Density-matrix bounds for phosphorus trichloride (PCl₃) along its umbrella motion at P, (6e, 6o)

The model geometry is C3v, with these bond lengths in Å: each P–Cl 2.06. Angle: Cl1–P–Cl2 101°. The three bonds of P make equal angles θ with a plane through it, and are tilted rigidly, at fixed azimuths, to θ = 10°, 15°, 20°, 25°, 30° and 40°. At each point H is the Coulomb Hamiltonian of 6 electrons in the 6 natural orbitals of a ¹A′ CASSCF/cc-pVDZ solution, with 30 inner orbitals (19 a′, 11 a″) kept full. This finite model is defined by its integrals in double precision, and its lower bounds say nothing about the continuum.

Orbitals at 25° (Cs labels; main atomic weights; outer means beyond the valence shells):
1 (a″): σ(P–Cl2, P–Cl3); Cl2/Cl3 3p 58%, P 3p 28%
2 (a′): σ(P–Cl1); Cl1 3p 64%, P 3p 19%
3 (a′): on P; P 3p 46%, P 3s 42%
4 (a′): σ*(P–Cl1); P 3p 56%, Cl1 3p 23%, non-valence 10%
5 (a″): σ*(P–Cl2, P–Cl3); P 3p 57%, Cl2/Cl3 3p 19%, non-valence 17%
6 (a′): partly outer

E(θ) is H's lowest singlet eigenvalue, in millihartree (mEh) from −1719.303 hartree. The correlation energy will mean its depth below the restricted Hartree–Fock solution of H that is reached from Φ, the closed-shell determinant of these orbitals with most weight in that state. How do the lower bounds hold up along this path, and do MP2 or coupled cluster fall below them?

Energy bounds are rounded outwards (lower ones down, upper ones up), and MP2, CCSD and CCSD(T) energies towards E. The bounds' gaps, and the percentages that follow, come from the printed numbers.

⟨H⟩ is linear in the one- and two-electron density matrices (the moments), so its minimum under conditions that every state obeys is a lower bound, here certified in interval arithmetic. The minimizing moments are called the optimum. With annihilators a, occupations n = a†a and their total N, ⟨B†B⟩ ≥ 0 for any linear combination B of monomials aa (D), a†a† (Q) or a†a (G). For aaa (T1) or a†aa (T2), the three-electron terms cancel in ⟨B†B + BB†⟩ ≥ 0. The moments are spin-invariant, and obey the sum rules ⟨X(N − 6)⟩ = ⟨XS_z⟩ = 0 for X = 1 or a†a.

Full CI gives the trial state Ψ (¹A′), which is numerically exact, so the gaps below are the lower bounds' own slack.
θ | natural occupations | weight of Φ | correlation energy | E ≤
10° | 1.99 1.97 1.95 0.04 0.03 0.02 | 0.96 | 40.4 | 31.854
15° | 2.00 1.97 1.95 0.03 0.03 0.02 | 0.96 | 39.9 | −1.831
20° | 2.00 1.98 1.95 0.03 0.03 0.02 | 0.96 | 39.8 | −26.177
25° | 2.00 1.98 1.95 0.03 0.03 0.01 | 0.96 | 40.0 | −39.714
30° | 2.00 1.98 1.95 0.03 0.03 0.01 | 0.96 | 40.6 | −40.102
40° | 1.99 1.98 1.95 0.04 0.03 0.01 | 0.96 | 42.7 | 19.547

Lower bounds, with each gap as a share of the correlation energy:
θ | DQ | DQG | DQG+T1 | DQG+T1+T2
10° | −22.7 (135%) | 28.49 (8.3%) | 31.080 (1.9%) | 31.826 (0.069%)
15° | −55.2 (134%) | −5.31 (8.7%) | −2.521 (1.7%) | −1.860 (0.073%)
20° | −81.1 (138%) | −29.64 (8.7%) | −26.809 (1.6%) | −26.208 (0.078%)
25° | −97.7 (145%) | −43.14 (8.6%) | −40.319 (1.5%) | −39.747 (0.083%)
30° | −102.5 (154%) | −43.54 (8.5%) | −40.714 (1.5%) | −40.137 (0.086%)
40° | −59.6 (185%) | 15.76 (8.9%) | 18.822 (1.7%) | 19.500 (0.11%)
mean seconds | 0.03 | 0.05 | 0.1 | 0.5

Next is the DQG optimum, uncertified. An eigenvalue is the least value of a condition's mean square over B with coefficients of norm 1 (– if above −10⁻⁵).
θ | DQG gap | largest difference from Ψ's occupations | T1 eigenvalue | T2 eigenvalue | gap closed by T1
10° | 3.364 | 0.0035 | −0.0042 | −0.0065 | 77%
15° | 3.479 | 0.0035 | −0.0040 | −0.0066 | 80%
20° | 3.463 | 0.0035 | −0.0038 | −0.0064 | 82%
25° | 3.426 | 0.0036 | −0.0036 | −0.0062 | 82%
30° | 3.438 | 0.0036 | −0.0036 | −0.0061 | 82%
40° | 3.787 | 0.0039 | −0.0042 | −0.0068 | 81%

At 10°, Ψ has the leading weights |222000⟩ 0.959, |220020⟩ 0.0095, |202200⟩ 0.0078 (digits are occupations of that point's natural orbitals, in order). The DQG optimum violates T1, for example on orbitals 1 [σ(P–Cl2, P–Cl3)], 2 [σ(P–Cl1)], 3 [on P] and 5 [σ*(P–Cl2, P–Cl3)]. Take B₁ = a₅↑a₂↑a₁↑ and B₂ = a₅↑a₃↑a₁↑ (braces are anticommutators).
rounded mean of | Ψ | DQG
{B₁†, B₁} = n₁↑n₂↑n₅↑ + (1−n₁↑)(1−n₂↑)(1−n₅↑) = 1 − n₁↑ − n₂↑ − n₅↑ + n₁↑n₂↑ + n₁↑n₅↑ + n₂↑n₅↑ | 0.0108 | 0.0085
{B₂†, B₂} = n₁↑n₃↑n₅↑ + (1−n₁↑)(1−n₃↑)(1−n₅↑) | 0.0013 | 0.0001
{B₁†, B₂} = [n₁↑n₅↑ − (1−n₁↑)(1−n₅↑)]a†₂↑a₃↑ = −(1 − n₁↑ − n₅↑)a†₂↑a₃↑ | 0.0037 | 0.0035
In the last column the cross term's size exceeds the Cauchy–Schwarz limit √(0.0085×0.0001) = 0.0009. For B = B₁ − 2B₂, ⟨B†B + BB†⟩ = 0.0085 + 4×0.0001 − 4×0.0035 = −0.0051, against 0.0012 in Ψ. Alone, this 2×2 block, the better of two tried, gives E ≥ 28.69, closing 5.9% of the gap.

At 25°, Ψ has the leading weights |222000⟩ 0.961, |220020⟩ 0.012, |220200⟩ 0.0081. The DQG optimum violates T2, for example on orbitals 2 [σ(P–Cl1)], 3 [on P], 4 [σ*(P–Cl1)] and 6 [partly outer]. Take B₁ = a†₄↓a₃↑a₂↑, B₂ = a†₃↓a₄↑a₂↑ and B₃ = a†₃↓a₆↑a₂↑.
rounded mean of | Ψ | DQG
{B₁†, B₁} = n₂↑n₃↑(1−n₄↓) + (1−n₂↑)(1−n₃↑)n₄↓ = n₄↓ + n₂↑n₃↑ − n₂↑n₄↓ − n₃↑n₄↓ | 0.9632 | 0.9701
{B₂†, B₂} = n₂↑(1−n₃↓)n₄↑ + (1−n₂↑)n₃↓(1−n₄↑) | 0.0120 | 0.0113
{B₃†, B₃} = n₂↑(1−n₃↓)n₆↑ + (1−n₂↑)n₃↓(1−n₆↑) | 0.0090 | 0.0058
{B₁†, B₂} = −[n₂↑ + (1−n₂↑)]a†₃↑a†₃↓a₄↓a₄↑ = −a†₃↑a†₃↓a₄↓a₄↑ | 0.0887 | 0.0996
{B₁†, B₃} = [n₂↑ + (1−n₂↑)]a†₃↑a†₃↓a₆↑a₄↓ = a†₃↑a†₃↓a₆↑a₄↓ | −0.0335 | −0.0353
{B₂†, B₃} = [n₂↑(1−n₃↓) − (1−n₂↑)n₃↓]a†₄↑a₆↑ = (n₂↑ − n₃↓)a†₄↑a₆↑ | −0.0082 | −0.0074
For B = B₁ − 10B₂ − 6B₃, the last column gives ⟨B†B + BB†⟩ = 0.9701 + 100×0.0113 + 36×0.0058 − 20×0.0996 + 12×0.0353 − 120×0.0074 = −0.1475, against 0.1312 in Ψ. Alone, this 3×3 block gives E ≥ −42.97, closing 5.0% of the gap.

That optimum also violates T1, for example on orbitals 1 [σ(P–Cl2, P–Cl3)], 2 [σ(P–Cl1)], 3 [on P] and 5 [σ*(P–Cl2, P–Cl3)]. Take B₁ = a₅↑a₂↓a₁↑ and B₂ = a₅↑a₃↓a₁↑.
rounded mean of | Ψ | DQG
{B₁†, B₁} = n₁↑n₂↓n₅↑ + (1−n₁↑)(1−n₂↓)(1−n₅↑) = 1 − n₁↑ − n₂↓ − n₅↑ + n₁↑n₂↓ + n₁↑n₅↑ + n₂↓n₅↑ | 0.0121 | 0.0095
{B₂†, B₂} = n₁↑n₃↓n₅↑ + (1−n₁↑)(1−n₃↓)(1−n₅↑) | 0.0007 | −0.0002
{B₁†, B₂} = [n₁↑n₅↑ − (1−n₁↑)(1−n₅↑)]a†₂↓a₃↓ = −(1 − n₁↑ − n₅↑)a†₂↓a₃↓ | −0.0023 | −0.0026
The last column's −0.0002 for B₂ is already impossible, and the cross term makes it worse. For B = B₁ + 3B₂, ⟨B†B + BB†⟩ = 0.0095 − 9×0.0002 − 6×0.0026 = −0.0079, against 0.0046 in Ψ. Alone, this 2×2 block gives E ≥ −43.01, closing 3.8% of the gap.

At 40°, where the DQG gap is largest in mEh, Ψ has the leading weights |222000⟩ 0.959, |220020⟩ 0.012, |220200⟩ 0.0083. The DQG optimum violates T2, for example on orbitals 1 [σ(P–Cl2, P–Cl3)], 2 [σ(P–Cl1)] and 5 [σ*(P–Cl2, P–Cl3)]. Take B₁ = a†₂↓a₂↑a₁↑ and B₂ = a†₅↓a₅↑a₁↑.
rounded mean of | Ψ | DQG
{B₁†, B₁} = n₁↑n₂↑(1−n₂↓) + (1−n₁↑)(1−n₂↑)n₂↓ = n₂↓ + n₁↑n₂↑ − n₁↑n₂↓ − n₂↑n₂↓ | 0.0022 | 0.0006
{B₂†, B₂} = n₁↑n₅↑(1−n₅↓) + (1−n₁↑)(1−n₅↑)n₅↓ | 0.0002 | −0.0003
{B₁†, B₂} = [n₁↑ + (1−n₁↑)]a†₂↑a†₅↓a₅↑a₂↓ = a†₂↑a†₅↓a₅↑a₂↓ | 0.0002 | 0.0013
The last column's −0.0003 for B₂ is already impossible, and the cross term makes it worse. For B = B₁ − B₂, ⟨B†B + BB†⟩ = 0.0006 − 0.0003 − 2×0.0013 = −0.0023, against 0.0020 in Ψ. Alone, this 2×2 block gives E ≥ 15.94, closing 4.8% of the gap.

That optimum also violates T1, for example on orbitals 1 [σ(P–Cl2, P–Cl3)], 2 [σ(P–Cl1)], 3 [on P] and 5 [σ*(P–Cl2, P–Cl3)]. Take B₁ = a₅↑a₂↓a₁↑ and B₂ = a₅↑a₃↓a₁↑.
rounded mean of | Ψ | DQG
{B₁†, B₁} = n₁↑n₂↓n₅↑ + (1−n₁↑)(1−n₂↓)(1−n₅↑) = 1 − n₁↑ − n₂↓ − n₅↑ + n₁↑n₂↓ + n₁↑n₅↑ + n₂↓n₅↑ | 0.0124 | 0.0092
{B₂†, B₂} = n₁↑n₃↓n₅↑ + (1−n₁↑)(1−n₃↓)(1−n₅↑) | 0.0006 | −0.0002
{B₁†, B₂} = [n₁↑n₅↑ − (1−n₁↑)(1−n₅↑)]a†₂↓a₃↓ = −(1 − n₁↑ − n₅↑)a†₂↓a₃↓ | 0.0023 | 0.0025
The last column's −0.0002 for B₂ is already impossible, and the cross term makes it worse. For B = B₁ − 3B₂, ⟨B†B + BB†⟩ = 0.0092 − 9×0.0002 − 6×0.0025 = −0.0076, against 0.0040 in Ψ. Alone, this 2×2 block gives E ≥ 15.85, closing 2.4% of the gap.

MP2, CCSD (iterated from the CISD amplitudes) and CCSD(T) are floating-point values for the same H, on the restricted Hartree–Fock solution that Φ relaxes to.
θ | HOMO–LUMO gap (hartree) | MP2 | CCSD | CCSD(T)
10° | 0.55 | 46.2 | 31.948 | 31.883
15° | 0.61 | 12.3 | −1.722 | −1.797
20° | 0.64 | −12.3 | −26.054 | −26.139
25° | 0.65 | −25.9 | −39.575 | −39.672
30° | 0.65 | −26.3 | −39.942 | −40.055
40° | 0.65 | 33.6 | 19.78 | 19.610
All the values shown lie above the upper bounds, and so above E.

One point's lower bound and another's upper bound enclose E(10°) − E(30°), which the trial energies put at 71.956.
conditions | at least | at most | width over that
DQG | 28.49 − (−40.102) = 68.592 | 31.854 − (−43.54) = 75.394 | 9.5%
DQG+T1 | 31.080 − (−40.102) = 71.182 | 31.854 − (−40.714) = 72.568 | 1.9%
DQG+T1+T2 | 31.826 − (−40.102) = 71.928 | 31.854 − (−40.137) = 71.991 | 0.088%
DQG+T1+T2 proves that 30° is the lowest of these points in this orbital space, whereas DQG+T1 cannot rule out 25°.